A spin glass with unequal bonds on the kagome lattice, repeating every 18 sites

The infinite kagome lattice consists of the integer points (x, y) with x and y not both even, with metric R² = x² + xy + y². Spins σ = ±1 have H = −Σ J σσ′, with bonds on the pairs at R² = 1. The couplings have periods (6,0) and (0,4). A cell's sites are a (1,0), b (3,0), c (5,0), d (0,1), e (1,1), f (2,1), g (3,1), h (4,1), i (5,1), j (1,2), k (3,2), l (5,2), m (0,3), n (1,3), o (2,3), p (3,3), q (4,3), r (5,3). Two letters name a bond, which may cross into the next cell. Unless listed, J = 1.

Sample 1: J = −1 on ae, bf, cm, ef, gh, il, jn, ko, kp, lq, no, qr; J = −2 on fg; J = 2 on ad, ao, cr, fj, hi, op; J = 3 on an, dl, gk, hk, lr, pq.
Sample 2: J = −1 on an, ao, bp, di, fj, gk, hk, il, ko, lr, pq; J = −2 on jn; J = 2 on ad, bq, ci, dl, hi; J = −3 on ef, lq, mn; J = 3 on de, jm, no, qr.
Sample 3: J = −1 on bg, de, di, gk, hi, il; J = −2 on ao, ef, fj, no, op; J = 2 on bf, ci, mr; J = −3 on ko, kp, lq, qr; J = 3 on ad, an, bp, dl, ej, mn, pq.
Sample 4: J = −1 on cr, ej, hk, jn, kp; J = −2 on mr; J = 2 on ae, bq, fg, lr; J = −3 on an, dl, lq, pq; J = 3 on bf, cm, hi, mn, op.

Bound each sample's ground-state energy per cell, E₀, over all configurations of the infinite lattice.

Per cell, E = −S + 2W, where S is the sum of the strengths |J|, and W is that sum over the broken (positive) terms. A loop with a negative product of J is frustrated: it must break a bond. If such loops are weighted so that those through each term add to at most its strength, their total weight is at most W. Those tried here repeat no letter, and loops must close in the infinite lattice.

Sample 1 has S = 55. Its shortest candidates have 3 terms (ade, ano, cmr, dil, efj, ghk, jmn), and the best weights give W ≥ 7. Breaking ae, cm, di, ef, gh, jm, no in every cell would pay for these, but gives hilqpk no break. Allowing up to 6, 7, 8, 9, 10 terms (10, 29, 73, 131, 184 candidates) gives 7, 8, 25/3, 17/2, 9.
The certificate puts weight 1 on ade, ano, efj, ghk; 1/2 on cmr, dil, jmn, adicmn, hilqpk, anjfgko, bgkhcrq, bfgkhcrqp, bgkhicrlq, adlrmjfbpo. So E₀ ≥ −55 + 2·9 = −37.
Setting σ = −1 only on a, b, d, g, h, i, k, l, r, and reversing all spins with each step of (0,4), breaks ch, ci, de, ef, gh, il, jn, mr, no, so W = 9 and E₀ = −37. The shortest loops proved 78% of W. A ground state can break terms with spare strength only at zero density, and here these are an, dl, fg, hi, ko, kp, lr, op, pq.

Sample 2 has S = 56. Its shortest candidate has 3 terms (kop), and the best weights give W ≥ 1. Breaking ko in every cell would pay for it, but gives adicmn no break. Allowing up to 6 terms (4 candidates) gives 3.
The certificate puts weight 1 on kop, adicmn, dejmrl. So E₀ ≥ −56 + 2·3 = −50.
Setting σ = −1 only on a, d, e, j, k, l, m, p breaks cm, mr, op, so W = 3 and E₀ = −50. The shortest loops proved 33% of W.

Sample 3 has S = 66. Its shortest candidates have 3 terms (ade, bfg, chi, ghk, kop), and the best weights give W ≥ 6. Breaking ae, bg, ch, gh, op in every cell would pay for these, but gives adicmn no break. Allowing up to 6 terms (8 candidates) gives 7.
The certificate puts weight 2 on kop; 1 on ade, bfg, chi, ghk, adicmn. So E₀ ≥ −66 + 2·7 = −52.
Setting σ = −1 only on b, f, g, i, o, p, q breaks bg, ci, de, gh, op, so W = 7 and E₀ = −52. The shortest loops proved 86% of W. Strength is spare on ad, an, ao, bf, bp, bq, cr, dl, ef, ej, fj, il, jm, jn, ko, kp, lq, lr, mn, mr, no, pq, qr.

Sample 4 has S = 59. Its shortest candidates have 3 terms (ano, bpq, dil, efj, ghk, jmn, kop, lqr), and the best weights give W ≥ 8.
The certificate puts weight 1 on ano, bpq, dil, efj, ghk, jmn, kop, lqr. So E₀ ≥ −59 + 2·8 = −43.
Setting σ = +1 only on a, d, e, m, n, q, and reversing all spins with each step of (0,4), breaks bp, di, ef, hk, jm, kp, no, qr, so W = 8 and E₀ = −43. Strength is spare on ad, ae, an, bf, bg, bq, ch, ci, cm, cr, de, dl, fg, hi, lq, lr, mn, mr, op, pq.

All this took 0.4 s, with the cell's loops already listed.